Testing six moments of three qubits

X, Y, Z are Pauli matrices. Does any state have these means?
  (a) ⟨Z₁X₃⟩ = 0.4, ⟨Z₁Z₂⟩ = 0.3, ⟨Z₂X₃⟩ = 0.8, ⟨X₁Z₂Z₃⟩ = 0.5, ⟨Y₁Z₂Y₃⟩ = 0.6, ⟨Z₁Y₂Y₃⟩ = −0.6
  (b) ⟨Z₁X₃⟩ = 0.2, ⟨Z₁Z₂⟩ = 0.2, ⟨Z₂X₃⟩ = 0.4, ⟨X₁Z₂Z₃⟩ = 0.4, ⟨Y₁Z₂Y₃⟩ = −0.6, ⟨Z₁Y₂Y₃⟩ = −0.8
  (c) ⟨Z₁X₃⟩ = −0.8, ⟨Z₁Z₂⟩ = 0.4, ⟨Z₂X₃⟩ = −0.4, ⟨X₁Z₂Z₃⟩ = 0, ⟨Y₁Z₂Y₃⟩ = 0.2, ⟨Z₁Y₂Y₃⟩ = −0.6
  (d) ⟨Z₁X₃⟩ = −0.7, ⟨Z₁Z₂⟩ = 1, ⟨Z₂X₃⟩ = −0.9, ⟨X₁Z₂Z₃⟩ = −0.2, ⟨Y₁Z₂Y₃⟩ = −0.1, ⟨Z₁Y₂Y₃⟩ = 0.3

(a) For A = x₁ + x₂·Z₁Z₂ + x₃·Z₂X₃ + x₄·iY₁Z₃ + x₅·iX₂Y₃ with real x, every state has ⟨A†A⟩ = xᵀMx ≥ 0. Here Mᵢⱼ is the real part of ⟨Oᵢ†Oⱼ⟩, for the operators O in A:
  M₁₁ = 1; M₁₂ = ⟨Z₁Z₂⟩; M₁₃ = ⟨Z₂X₃⟩; M₁₄ = 0; M₁₅ = 0
  M₂₂ = 1; M₂₃ = ⟨Z₁X₃⟩; M₂₄ = ⟨X₁Z₂Z₃⟩; M₂₅ = −⟨Z₁Y₂Y₃⟩
  M₃₃ = 1; M₃₄ = ⟨Y₁Z₂Y₃⟩; M₃₅ = 0
  M₄₄ = 1; M₄₅ = 0
  M₅₅ = 1
With the given numbers, M = [[1, 0.3, 0.8, 0, 0], [0.3, 1, 0.4, 0.5, 0.6], [0.8, 0.4, 1, 0.6, 0], [0, 0.5, 0.6, 1, 0], [0, 0.6, 0, 0, 1]]. No principal 2 × 2 minor is negative. Completing squares,
  10xᵀMx = (2/5)(3x₂ + 5x₅)² + (1/10)(10x₁ + 3x₂ + 8x₃)² + (2/45)(4x₂ + 9x₃ + 15x₄)² + (1/38790)(431x₂ + 210x₄)² − (490/431)x₄².

The squared forms are independent, so a negative coefficient makes xᵀMx negative for some x, and no state has these means. For example, A = 3 − Z₁Z₂ − 3Z₂X₃ + 2iY₁Z₃ + iX₂Y₃ demands 24 − 6⟨Z₁Z₂⟩ − 18⟨Z₂X₃⟩ + 6⟨Z₁X₃⟩ − 4⟨X₁Z₂Z₃⟩ + 2⟨Z₁Y₂Y₃⟩ − 12⟨Y₁Z₂Y₃⟩ ≥ 0, but 24 − 6·0.3 − 18·0.8 + 6·0.4 − 4·0.5 + 2·(−0.6) − 12·0.6 = −0.2.

(b) With the given numbers, M = [[1, 0.2, 0.4, 0, 0], [0.2, 1, 0.2, 0.4, 0.8], [0.4, 0.2, 1, −0.6, 0], [0, 0.4, −0.6, 1, 0], [0, 0.8, 0, 0, 1]]. Completing squares,
  5xᵀMx = (1/5)(4x₂ + 5x₅)² + (1/5)(5x₁ + x₂ + 2x₃)² + (1/5)(2x₂ − 3x₃ + 5x₄)² + (1/20)(4x₂ + 9x₃)² − (33/20)x₃².

No state has these means: A = 3Z₁Z₂ − 2Z₂X₃ − 2iY₁Z₃ − 2iX₂Y₃ demands 21 − 12⟨Z₁X₃⟩ − 12⟨X₁Z₂Z₃⟩ + 12⟨Z₁Y₂Y₃⟩ + 8⟨Y₁Z₂Y₃⟩ ≥ 0, but 21 − 12·0.2 − 12·0.4 + 12·(−0.8) + 8·(−0.6) = −0.6.

(c) With the given numbers, M = [[1, 0.4, −0.4, 0, 0], [0.4, 1, −0.8, 0, 0.6], [−0.4, −0.8, 1, 0.2, 0], [0, 0, 0.2, 1, 0], [0, 0.6, 0, 0, 1]]. Completing squares,
  5xᵀMx = (1/5)(x₃ + 5x₄)² + (1/5)(3x₂ + 5x₅)² + (1/5)(5x₁ + 2x₂ − 2x₃)² + (4/15)(3x₂ − 4x₃)² − (4/15)x₃².

No state has these means: A = 5Z₁Z₂ + 4Z₂X₃ − iY₁Z₃ − 3iX₂Y₃ demands 51 + 40⟨Z₁X₃⟩ − 10⟨X₁Z₂Z₃⟩ + 30⟨Z₁Y₂Y₃⟩ − 8⟨Y₁Z₂Y₃⟩ ≥ 0, but 51 + 40·(−0.8) + 30·(−0.6) − 8·0.2 = −0.6.

(d) With the given numbers, M = [[1, 1, −0.9, 0, 0], [1, 1, −0.7, −0.2, −0.3], [−0.9, −0.7, 1, −0.1, 0], [0, −0.2, −0.1, 1, 0], [0, −0.3, 0, 0, 1]]. Completing squares,
  10xᵀMx = (1/10)(−3x₂ + 10x₅)² + (1/10)(10x₁ + 10x₂ − 9x₃)² + (1/10)(−2x₂ − x₃ + 10x₄)² + (9/5)(x₂ + x₃)² − (31/10)x₂².

No state has these means: A = 3 − 2Z₁Z₂ + Z₂X₃ − iX₂Y₃ demands 15 − 12⟨Z₁Z₂⟩ + 6⟨Z₂X₃⟩ − 4⟨Z₁X₃⟩ − 4⟨Z₁Y₂Y₃⟩ ≥ 0, but 15 − 12 + 6·(−0.9) − 4·(−0.7) − 4·0.3 = −0.8.